Contact forces on a line: energy bounds for ABCD with masses 1 : 2 : 2 : 1

Particles on a continuous line, at zero total momentum, have H = Σpᵢ²/2mᵢ − Σgᵢⱼ δ(xᵢ − xⱼ), with ħ = 1, masses m_A = 1, m_B = 2, m_C = 2 and m_D = 1, and couplings g_AB = 1, g_AC = 2, g_AD = −1, g_BC = 3, g_BD = 3 and g_CD = −1. Bound the bottom E of the spectrum of ABCD, and test its stability.

Bounds given as decimals are rounded outwards (lower ones down, upper ones up), and decimal values of ε down. Percentages come from the printed numbers.

Pairs. If the kinetic energy is shared out as Σaᵢⱼpᵢⱼ², with pᵢⱼ conjugate to xᵢ − xⱼ, each attractive pair contributes at least −g²/4a. With μ the reduced mass, the naive a = 1/(6μ) drops the pairs' overall motion, and Hall and Post's a = (mᵢ + mⱼ)/(2μΣm) does not. Their optimized version also mixes spectators' momenta into each pᵢⱼ (particles are numbered alphabetically). Percentages are gaps to the best upper bound, relative to its size.
The attractive pairs AB, AC, BC and BD get a = (1/4, 1/4, 1/6, 1/4) and E ≥ −1 − 4 − 27/2 − 9 = −55/2 (225%), or a = (3/8, 3/8, 1/3, 3/8) and E ≥ −2/3 − 8/3 − 27/4 − 6 = −193/12 (90%). With p₁₂ = (p₁ − p₂)/2 − (137/464)p₃ − (41/116)p₄, p₁₃ = (p₁ − p₃)/2 − (73/223)p₂ − (133/446)p₄, p₂₃ = (p₂ − p₃)/2 − (9/172)p₁ + (31/172)p₄ and p₂₄ = (p₂ − p₄)/2 + (16/49)p₁ + (141/392)p₃, the shares can be a = (0.24444, 0.50197, 0.46106, 0.69695), rounded down, and E ≥ −11.124 (31%).

Orderings. Cut space into the orderings of the particles, and split each contact's g into shares y and y′ for the two orderings that meet there. In one ordering, give the particles numbers u that step up by y from left to right. Completing the squares |∂ᵢΨ + 2mᵢuᵢΨ|², with Σmu shifted to 0, absorbs those shares and leaves the energy ε = −2[Σmu² − (Σmu)²/Σm], so E ≥ min ε. One choice is y = g/2. Another is Barta's, 2mᵢuᵢ = −∂ᵢ ln ψ for ψ = exp(−Σκᵢⱼ|xᵢ − xⱼ|) with κ = μg, and then ε is ψ's local energy. Mirror images are counted together.
Here κ = 2/3 (AB), 4/3 (AC), −1/2 (AD), 3 (BC), 2 (BD) and −2/3 (CD).
ordering | ε for y = g/2 | 2mu from ψ | its ε
ABCD | −89/12 | −3/2, −13/3, 5, 5/6 | −149/12
ABDC | −6 | −3/2, −13/3, 13/6, 11/3 | −415/36
ACBD | −62/3 | −3/2, −1, 5/3, 5/6 | −29/12
ACDB | −77/12 | −3/2, −1, −19/6, 17/3 | −173/12
ADBC | −185/12 | −3/2, −11/6, −1/3, 11/3 | −223/36
ADCB | −19/4 | −3/2, −11/6, −7/3, 17/3 | −439/36
BACD | −19/4 | −17/3, −1/6, 5, 5/6 | −527/36
BADC | −17/12 | −17/3, −1/6, 13/6, 11/3 | −55/4
BCAD | −43/4 | −17/3, 7/3, 5/2, 5/6 | −463/36
BDAC | −101/12 | −17/3, 19/6, −7/6, 11/3 | −205/12
CABD | −38/3 | −11/3, 7/6, 5/3, 5/6 | −61/12
CBAD | −89/12 | −11/3, 1/3, 5/2, 5/6 | −247/36
Halving is limited by ACBD, where u = (0, 1, 5/2, 4) and E ≥ −2[61/2 − 11²/6] = −62/3 (144%). Barta's choice is limited by BDAC, and gives E ≥ −205/12 (102%).

Best shares. Maximizing min ε, with y + y′ ≥ g at each contact, is a convex problem, whose solution is rounded here. The last column compares its multipliers with the orderings' probabilities in the best one-term trial state, each rounded so that they add up to 1.
ordering | y | ε | probability
ABCD | 0.14, 1.82, −0.59 | −8.857 | 0.152 / 0.143
ABDC | −0.19, 2.03, −0.41 | −8.875 | 0.047 / 0.052
ACBD | 0.62, 1.18, 0.67 | −8.888 | 0.158 / 0.225
ACDB | 0.72, −1.24, 2.33 | −8.849 | 0.094 / 0.066
ADBC | −0.31, 0.97, 1.26 | −8.840 | 0.062 / 0.080
ADCB | −0.16, 0.24, 1.74 | −8.910 | 0.057 / 0.064
BACD | 0.86, 1.22, −0.72 | −8.916 | 0.067 / 0.051
BADC | 1.19, 0.9, −0.28 | −8.803 | 0.015 / 0.018
BCAD | 1.54, 0.78, −0.84 | −8.854 | 0.103 / 0.077
BDAC | 2.16, −1.9, 1.28 | −8.870 | 0.057 / 0.029
CABD | 1.38, 0.14, 0.84 | −8.867 | 0.085 / 0.099
CBAD | 1.46, 0.86, −0.69 | −8.873 | 0.103 / 0.096
So E ≥ −8.916, and with six decimals in y, E ≥ −8.870 (4.8%, 0.1 s).

Upper bounds. The state exp(−Σ c × gap between neighbours) is continuous if each rate c depends only on the two groups that the gap separates, and an ordering then has weight Π1/c, as does its mirror image.
Barta's ψ has c = 3/2 (A|BCD), 17/3 (B|ACD), 11/3 (C|ABD), 5/6 (D|ABC), 35/6 (AB|CD), 5/2 (AC|BD) and 10/3 (AD|BC), and the weighted mean of its ε gives E ≤ −7.550. Rates (1.8, 5.1, 4.1, 1.5, 5.5, 3.5, 3.6) give −8.257, and a sum of six such terms gives −8.466 (3.6 s).

Result. The same method bounds the fragments, whose energies are the break-up thresholds. For the whole cluster, −8.870 ≤ E ≤ −8.466. The thresholds obey E(ABC) ≥ −7.274, E(BCD) ≥ −6.823, E(BC) + E(AD) ≥ −4.500 and E(BD) + E(AC) ≥ −4.334, and the rest are no lower than the last, so ABCD is stable by at least 1.1.